Two-photon Rabi model: lowest level of a sector

A doublet (σz = ±1, σ₊ = σ₋† = |↑⟩⟨↓|) couples to an untruncated oscillator a. In units of a's quantum,
H = a†a + 0.5σz + 0.3(a² + a†²)(σ₊ + σ₋).
Enclose the lowest energy E among the states that H connects to |0,↑⟩ (no quanta).

Bounds are rounded outwards (lower ones down, upper ones up). Gaps, misses and percentage errors come from the printed numbers.

a²σ₋ annihilates |0,↑⟩, and a†²σ₋ and a†²σ₊ alternately generate |0,↑⟩, |2,↓⟩, |4,↑⟩, |6,↓⟩, |8,↑⟩, …. In this chain d(n) = ⟨n|H|n⟩ and β(n) = ⟨n−1|H|n⟩², counting sites from 0.
|4j,↑⟩: d(2j) = 4j + 0.5, β(2j) = 0.09(4j)(4j−1).
|4j+2,↓⟩: d(2j+1) = (4j+2) − 0.5 = 4j + 1.5, β(2j+1) = 0.09(4j+2)(4j+1).
Thus d = 0.5, 1.5, 4.5, 5.5, 8.5, 9.5, 12.5, 13.5, … and β = 0, 0.18, 1.08, 2.7, 5.04, 8.1, 11.88, 16.38, ….

For any weight q > 0, a link can lower the energy by at most qψ(n)² + (β/q)ψ(n−1)², by a completed square. So H ≥ diag R, with R(n) = d(n) − q(n) − β(n+1)/q(n+1) and q(0) = 0. The weights q(2j) = 0.75(4j) and q(2j+1) = 0.4(4j+2) give
R(2j) = 4j + 0.5 − 0.75(4j) − 0.225(4j+1) = 0.1j + 0.275,
R(2j+1) = 4j + 1.5 − 0.4(4j+2) − 0.12(4j+3) = 1.92j + 0.34.
So R = 0.275, 0.34, 0.375, 2.26, 0.475, … and E ≥ R(0) = 0.275.

Now keep sites 0 to 4 exact. For the tail, q(2j) = 0.625(4j) and q(2j+1) = 0.625(4j+2) give
R(2j) = 4j + 0.5 − 0.625(4j) − 0.144(4j+1) = 0.924j + 0.356,
R(2j+1) = 4j + 1.5 − 0.625(4j+2) − 0.144(4j+3) = 0.924j − 0.182.
Beyond site 4, R(n) ≥ R(5) = 1.666 ≥ x = 0.2998, so there the pivots of H − x, eliminated inwards by p(n) = d(n) − x − β(n+1)/p(n+1), are at least q(n). From q(5) = 6.25, rounding down:
p(4): 8.2002 − 8.1/6.25 → 6.9042
p(3): 5.2002 − 5.04/6.9042 → 4.4702
p(2): 4.2002 − 2.7/4.4702 → 3.5962
p(1): 1.2002 − 1.08/3.5962 → 0.8998
p(0): 0.2002 − 0.18/0.8998 → 0.0001
All are positive, so E ≥ 0.2998. The state ψ = (200, −94, 27, −10, 3) has Σψ² = 49674 and Σdψ² = 20000 + 13254 + 3280.5 + 550 + 76.5 = 37161, and the links subtract 2(18800√0.18 + 2538√1.08 + 270√2.7 + 30√5.04) ≥ 22249.4, so ⟨H⟩ ≤ (37161 − 22249.4)/49674 ≤ 0.3002.

The coupling lowers the level by S = d(0) − E ≈ 0.200. Each row is a separate certificate, whose pivots keep more digits than the worked ones.
last site kept | lower (pivots) | upper (chain cut there) | gap/S | time
1 | 0.273 | 0.345 | 0.36 | 4 ms
2 | 0.2981 | 0.3075 | 0.047 | 3 ms
3 | 0.2993 | 0.3012 | 0.0095 | 3 ms
5 | 0.299987 | 0.300023 | 1.8e-4 | 4 ms
6 | 0.2999987 | 0.3000030 | 2.2e-5 | 4 ms
8 | 0.299999979 | 0.300000048 | 3.5e-7 | 4 ms

The bound 0.275 misses by 13% of S, of which 69% is ⟨R⟩ − R(0) and 31% the dropped squares. Uncertified, ⟨a†a⟩ ≈ 0.431 and ⟨σz⟩ ≈ 0.639.

Second-order perturbation theory about site 0 gives 0.5 − 0.18/1 ≈ 0.3200, which is too high by 10% of S. Fourth order adds (0.18/1²)(0.18/1 − 1.08/4) ≈ −0.0162, and the sum, 0.3038, is too high by 1.9% of S. Without the even links (rotating-wave approximation) the lowest level is in the pair |0,↑⟩, |2,↓⟩, at 1 − √(0.5² + 0.18) ≈ 0.3443, which is too high by 22% of S.

With the couplings scaled by λ, new round weights, and the miss and S taken from each row's upper bound:
λ | bound from the least R | E | its miss/S
0.25 | 0.48125 | [0.48868, 0.48869] | 66%
0.5 | 0.4437 | [0.4539, 0.4540] | 22%
1.5 | −0.615 | [−0.065, −0.064] | 98%